Lowest level of a decomino with hard, free and attractive walls

A · · · ·
B C D E F
G H I J ·

In the union of these 10 unit squares, a particle has the energy ∫|∇ψ|² + ∮αψ², so that ∂ψ/∂n + αψ = 0 on the boundary. Here α = −1 along the right of J; α = 0 (free, or Neumann) along the left of ABG and the right of A; and α = ∞ (hard, ψ = 0) on every other wall. Bound the lowest eigenvalue λ, in the continuum, and decide its sign. Where is the coarse lower bound's slack?

Bounds are rounded outwards (lower ones down, upper ones up). Gaps come from the printed numbers.

Along a straight run of squares, the energy per unit probability is at least the lowest level of an interval with the same length and end coefficients.

direction | runs | length | α at the ends | level ≥
along x | A | 1 | 0, 0 | 0
along x | BCDEF | 5 | 0, ∞ | 0.098
along x | GHIJ | 4 | −1, 0 | −1.002
along y | ABG | 3 | ∞, ∞ | 1.096
along y | CH, DI, EJ | 2 | ∞, ∞ | 2.467
along y | F | 1 | ∞, ∞ | 9.869

No square's two runs are cheaper than G's, so slicing gives λ ≥ 0.094.

From above, try a piecewise bilinear ψ with these corner values:

 0  0  ·  ·  ·  ·
17  0  0  0  0  0
20 16  8  3  0  0
 0  0  0  0  0  ·

Summed over A to J, ∫|∇ψ|² = (1156 + 1372 + 1024 + 244 + 36 + 0 + 1984 + 1024 + 244 + 36)/6 = 3560/3 and ∫ψ² = (1156 + 6964 + 1792 + 388 + 36 + 0 + 3904 + 1792 + 388 + 36)/36 = 4114/9. The integral of ψ² is 0 where α = −1. So λ ≤ 5340/2057 ≤ 2.597.

Hersch's method gives each shared edge its own number p, and adds p∫ψ² over that edge to the energy on one side and −p∫ψ² on the other, which changes nothing in total. Each square then separates into intervals with these Robin coefficients at their ends (α at walls), and λ is at least the lowest square's level. The table gives each interval's two coefficients and its ground state, with rounded constants and coordinates measured within the square, and adds up the exact levels, each rounded down.

square | x ends: ground state | y ends: ground state | level ≥
A | (0, 0): 1 | (−0.4, ∞): sin(1.26(1−y)) | 1.598
B | (0, 1.2): cos(0.918x) | (0.5, 0.4): cos(0.914y − 0.50) | 0.842 + 0.834 = 1.676
C | (−1.2, 0.8): cosh(1.24(1−x) + 0.76) | (0.4, ∞): sin(1.79(1−y)) | −1.548 + 3.206 = 1.658
D | (−0.8, 0.4): cosh(0.908(1−x) + 0.47) | (0, ∞): cos(πy/2) | −0.825 + 2.467 = 1.642
E | (−0.4, 2.8): sin(0.834(1−x) + 0.29) | (−0.6, ∞): sin(1.05(1−y)) | 0.695 + 1.108 = 1.803
F | (−2.8, ∞): sinh(2.78(1−x)) | (∞, ∞): sin(πy) | −7.720 + 9.869 = 2.149
G | (0, 0.4): cos(0.593x) | (∞, −0.5): sin(1.17y) | 0.351 + 1.358 = 1.709
H | (−0.4, 0.8): sin(0.266(1−x) + 0.32) | (∞, −0.4): sin(1.26y) | 0.070 + 1.598 = 1.668
I | (−0.8, 0.6): cosh(0.852(1−x) + 0.88) | (∞, 0): sin(πy/2) | −0.727 + 2.467 = 1.740
J | (−0.6, −1): cosh(1.38x − 0.47) | (∞, 0.6): sin(1.88y) | −1.908 + 3.533 = 1.625

Hence λ ≥ 1.598, set by A. Subdividing tightens this. Each row below uses the optimal p on its grid for the lower bound, and Rayleigh–Ritz with piecewise biquadratic functions for the upper one. The best trial state's kinetic energy is 1.91. Graded parts grow as 1:3:5:… from both ends.

parts per side | numbers p | functions | lower | upper | gap/kinetic energy | time
1 | 12 | 32 | 1.667 | 2.041 | 20% | 5 ms
2 equal | 64 | 146 | 1.734 | 1.983 | 13% | 10 ms
4 graded | 288 | 614 | 1.817 | 1.933 | 6.1% | 30 ms
8 graded | 1216 | 2510 | 1.862 | 1.912 | 2.6% | 80 ms
16 graded | 4992 | 10142 | 1.883 | 1.905 | 1.2% | 0.4 s

The attraction is too weak to pull λ below zero, which slicing is the first to prove.

With undivided squares, the best p makes all 10 levels equal, and their Lagrange multipliers act as probabilities. On the best trial state the 10 inequalities have a total slack of 1.905 − 1.667 ≈ 0.24. The shares, uncertified, are:

square | multiplier | trial probability | slack
B | 46.5% | 45.8% | 44.5%
G | 15.0% | 18.8% | 0.7%
A | 18.5% | 13.5% | 33.9%
C | 9.1% | 9.8% | 17.5%
H | 6.7% | 7.5% | 0.6%
D | 1.5% | 1.9% | 0.2%
I | 1.6% | 1.9% | 0.1%
J | 0.7% | 0.5% | 1.8%
E | 0.4% | 0.3% | 0.5%
F | <0.1% | <0.1% | 0.2%